Delsarte–Yudin bounds for 51 pure states on ℂP² with the frame potential (1 − r²)^(5/2)

N = 51 pure states of a system with 3 levels act as classical particles. Unit vectors x and y have the distance r = √(1 − |⟨x,y⟩|²). The energy E sums (1 − r²)^(5/2) over all 1275 pairs, and E₀ is its minimum. Particles may coincide.

Bounds are rounded outwards (lower ones down, upper ones up). Gaps and the slack on the trial come from the printed bounds, and shares of the slack are rounded so that they add up.

With t = |⟨x,y⟩|², a pair has f(t) = t^(5/2). The zonal polynomials of ℂP² are P₁ = (3t − 1)/2, P₂ = (10t² − 8t + 1)/3, P₃ = (35t³ − 45t² + 15t − 1)/4, P₄ = (126t⁴ − 224t³ + 126t² − 24t + 1)/5, P₅ = (462t⁵ − 1050t⁴ + 840t³ − 280t² + 35t − 1)/6, … By the addition theorem, each structure factor S_k = 1 + (2/51) Σ_pairs P_k(t) is a sum of squares. For h = Σ c_k P_k,
E = 1300.5 c₀ − 25.5 h(1) + Σ_pairs (f − h) + 25.5 Σ_(k≥1) c_k S_k,
so E₀ ≥ 1300.5 c₀ − 25.5 h(1) if h ≤ f and c₁, c₂, … ≥ 0. Numerically f = 0.127 + 0.462 P₁ + 0.360 P₂ + 0.0568 P₃ − 0.00653 P₄ + 0.00178 P₅ − 0.000674 P₆ + … The negative P₄ term rules out h = f.

Linear programs find h, and interval arithmetic proves h ≤ f. The dual optimum (uncertified) gives a particle w partners at each contact point t, and its first negative S_k shows the least degree worth trying next.
degree | t (w) with w ≥ 0.01 | f(t) | lower bound | next S_k ≤ −0.002 (k ≤ 20) | seconds
1 | 0.32 (50) | 0.058 | 73.8 | S₂ = −7.9 | 0.05
2 | 0 (15.9), 0.469 (34.1) | 0, 0.151 | 130.93 | S₃ = −5.1 | 0.04
3 | 0 (12.8), 0.4 (35.4), 1 (1.8) | 0, 0.101, 1 | 138.139 | S₅ = −0.41 | 0.04
5 | 0 (10.9), 0.042 (2.4), 0.404 (34.9), 1 (1.8) | 0, 0.0004, 0.104, 1 | 138.221 | – | 0.05

The best of 300 descents puts the particles on 25 sites, to within r = 0.02: 5 sites holding 3, 16 sites holding 2 and 4 sites holding 1. Between sites t runs from 0 to 0.845. Its S_k start 6.0×10⁻⁵, 0.00050, 0.084, 5.8, 0.32, 2.8. Its verified energy gives 138.221 ≤ E₀ ≤ 138.773. Random positions average 161.90, so the correlation energy (the amount that the upper bound saves) is 23.13. Relative to the correlation energy, the gap is 281% at degree 1, 34% at 2, 2.7% at 3 and 2.4% at 5.

A short certificate is exactly
h = 0.12578 + 0.4611 P₁ + 0.3566 P₂ + 0.0564 P₃,
with h ≤ f proved on 12 subintervals. It has h(1) = 0.99988 against f(1) = 1, so E₀ ≥ 138.079. Its slack on the trial is 0.694. From unrounded values, the S_k supply 18.3% of that, including S₃ (17.5%). The table shares out the rest, assigning the trial's pairs to the nearest local minimum of f − h.
t | P₁, P₂, P₃ | f | h | pairs | share of slack
0 | −0.5, 0.333, −0.25 | 0 | −3×10⁻⁶ | 355 | 28.5%
0.4 | 0.1, −0.2, 0.01 | 0.10119 | 0.10113 | 873 | 45.4%
1 | 1, 1, 1 | 1.00000 | 0.99988 | 47 | 7.8%

The same h gives E₀ ≥ 0.06289N² − 0.49994N for every N.
N | lower | trial's sites × occupancy | upper
49 | 126.501 | 1×3 + 20×2 + 6×1 | 127.156
50 | 132.228 | 2×3 + 19×2 + 6×1 | 132.911
51 | 138.079 | 5×3 + 16×2 + 4×1 | 138.773
52 | 144.057 | 3×3 + 17×2 + 9×1 | 144.784
53 | 150.161 | 2×3 + 19×2 + 9×1 | 150.913

Must particles come close? If all pairs have r ≥ r₀, h ≤ f is only needed there, and degree 20 gives E ≥ 138.484 for r₀ = 0.2, E ≥ 138.769 for r₀ = 0.3 and E ≥ 139.035 for r₀ = 0.4. The last exceeds the upper bound, so every ground state has a pair with r < 0.4.